Temple's inequality for hard-core bosons on a graph of six sites and eleven bonds

The bonds ⟨ij⟩ are 1–2, 2–3, 2–4, 2–5, 2–6, 3–4, 3–5, 3–6, 4–5, 4–6, 5–6. N bosons, at most one to a site, have H = Σ [V nᵢnⱼ − t(bᵢ†bⱼ + bⱼ†bᵢ)]. Enclose the lowest eigenvalue E₀ for
  (a) N = 4; t = 1; V = 6
  (b) N = 4; t = 3; V = 8
  (c) N = 4; t = 1; V = −2

Bounds on energies and overlaps are rounded outwards (lower ones down, upper ones up). Percentages come from the rounded numbers as printed.

(a) No off-diagonal element is positive, so by Perron–Frobenius some ground state is nonnegative and has every symmetry. Up to the site permutations (3 4 5 6) and (3 4), the amplitudes (with their weights) are ψ₁ on 111100 (6), ψ₂ on 101110 (4), ψ₃ on 011110 (4), ψ₄ on 001111 (1). The weight w counts the configurations that share an amplitude. H is symmetric for the squared norm Σ wψ², and ⟨H⟩ = Σ wψ(Hψ)/Σ wψ². On the amplitudes, H acts as
  (Hψ)₁ = 20ψ₁ − 2ψ₂
  (Hψ)₂ = −3ψ₁ + 15ψ₂ − ψ₃
  (Hψ)₃ = −ψ₂ + 33ψ₃ − ψ₄
  (Hψ)₄ = −4ψ₃ + 36ψ₄

Delete row and column 2. What is left maps (1, 1, 1) to (20, 32, 32), so none of its levels is below the smallest entry-by-entry ratio of the second vector to the first (Barta). By interlacing, the second level of these equations is at least β = 20. Then ⟨(H − E₀)(H − β)⟩ ≥ 0 gives E₀ ≥ ⟨H⟩ − σ²/(β − ⟨H⟩), for a state of variance σ² with ⟨H⟩ < β (Temple), while E₀ ≤ ⟨H⟩.

ψ = (1, 3, 0, 0) has Hψ = (14, 42, −3, 0), and
  ⟨ψ|ψ⟩ = 6 + 36 = 42
  ⟨ψ|Hψ⟩ = 84 + 504 = 588
  ⟨Hψ|Hψ⟩ = 1176 + 7056 + 36 = 8268
So ⟨H⟩ = 588/42 = 14 and σ² = 8268/42 − (588/42)² ≈ 0.8571. In terms of the three sums, Temple's bound is (β⟨ψ|Hψ⟩ − ⟨Hψ|Hψ⟩)/(β⟨ψ|ψ⟩ − ⟨ψ|Hψ⟩), so E₀ ≥ [20·588 − 8268]/[20·42 − 588] = 97/7 ≥ 13.8571.

ψ = (5, 15, 1, 0) has Hψ = (70, 209, 18, −4), and
  ⟨ψ|ψ⟩ = 150 + 900 + 4 = 1054
  ⟨ψ|Hψ⟩ = 2100 + 12540 + 72 = 14712
  ⟨Hψ|Hψ⟩ = 29400 + 174724 + 1296 + 16 = 205436
So ⟨H⟩ = 14712/1054 = 7356/527 ≤ 13.9583 and σ² = 205436/1054 − (14712/1054)² ≈ 0.0780. Then E₀ ≥ [20·14712 − 205436]/[20·1054 − 14712] ≥ 13.9453. This state's squared overlap with the ground state is at least (β − ⟨H⟩)/(β − E₀) (Eckart), and so by the lower bound at least 0.997.

Hence 13.9453 ≤ E₀ ≤ 13.9583, a gap of 0.32% of the trial energy's depth below the best unsymmetrized configuration (at 18). Numerically (uncertified) E₀ ≈ 13.9545, so the lower bound has 71% of the slack.

(b) Now
  (Hψ)₁ = 20ψ₁ − 6ψ₂
  (Hψ)₂ = −9ψ₁ + 15ψ₂ − 3ψ₃
  (Hψ)₃ = −3ψ₂ + 39ψ₃ − 3ψ₄
  (Hψ)₄ = −12ψ₃ + 48ψ₄

Delete row and column 2. What is left maps (1, 1, 1) to (20, 36, 36), so β = 20.

ψ = (2, 3, 0, 0) has Hψ = (22, 27, −9, 0), and
  ⟨ψ|ψ⟩ = 24 + 36 = 60
  ⟨ψ|Hψ⟩ = 264 + 324 = 588
  ⟨Hψ|Hψ⟩ = 2904 + 2916 + 324 = 6144
So ⟨H⟩ = 588/60 = 49/5 = 9.8 and σ² = 6144/60 − (588/60)² = 6.36. Then E₀ ≥ [20·588 − 6144]/[20·60 − 588] = 156/17 ≥ 9.1764.

ψ = (5, 9, 1, 0) has Hψ = (46, 87, 12, −12), and
  ⟨ψ|ψ⟩ = 150 + 324 + 4 = 478
  ⟨ψ|Hψ⟩ = 1380 + 3132 + 48 = 4560
  ⟨Hψ|Hψ⟩ = 12696 + 30276 + 576 + 144 = 43692
So ⟨H⟩ = 4560/478 = 2280/239 ≤ 9.5398 and σ² = 43692/478 − (4560/478)² ≈ 0.3990. Then E₀ ≥ [20·4560 − 43692]/[20·478 − 4560] = 9.5016. This state's squared overlap with the ground state is at least 0.996.

Hence 9.5016 ≤ E₀ ≤ 9.5398, a gap of 0.26% of the trial energy's depth below the best unsymmetrized configuration (at 24). Numerically E₀ ≈ 9.5280, so the lower bound has 69% of the slack.

(c) Now
  (Hψ)₁ = −12ψ₁ − 2ψ₂
  (Hψ)₂ = −3ψ₁ − 9ψ₂ − ψ₃
  (Hψ)₃ = −ψ₂ − 15ψ₃ − ψ₄
  (Hψ)₄ = −4ψ₃ − 12ψ₄

Delete row and column 3. What is left maps (3, 2, 1) to (−40, −27, −12), so β = −27/2.

ψ = (0, 1, 4, 4) has Hψ = (−2, −13, −65, −64), and
  ⟨ψ|ψ⟩ = 4 + 64 + 16 = 84
  ⟨ψ|Hψ⟩ = −52 − 1040 − 256 = −1348
  ⟨Hψ|Hψ⟩ = 24 + 676 + 16900 + 4096 = 21696
So ⟨H⟩ = −1348/84 = −337/21 ≤ −16.0476 and σ² = 21696/84 − (1348/84)² ≈ 0.7596. Then E₀ ≥ [−(27/2)·(−1348) − 21696]/[−(27/2)·84 + 1348] = −1749/107 ≥ −16.3458.

ψ = (1, 2, 11, 11) has Hψ = (−16, −32, −178, −176), and
  ⟨ψ|ψ⟩ = 6 + 16 + 484 + 121 = 627
  ⟨ψ|Hψ⟩ = −96 − 256 − 7832 − 1936 = −10120
  ⟨Hψ|Hψ⟩ = 1536 + 4096 + 126736 + 30976 = 163344
So ⟨H⟩ = −10120/627 = −920/57 ≤ −16.1403 and σ² = 163344/627 − (10120/627)² ≈ 0.0058. Then E₀ ≥ [−(27/2)·(−10120) − 163344]/[−(27/2)·627 + 10120] ≥ −16.1426. This state's squared overlap with the ground state is at least 0.999.

Hence −16.1426 ≤ E₀ ≤ −16.1403, a gap of 0.056% of the trial energy's depth below the best unsymmetrized configuration (at −12). Numerically E₀ ≈ −16.14150, so the upper bound has 52% of the slack.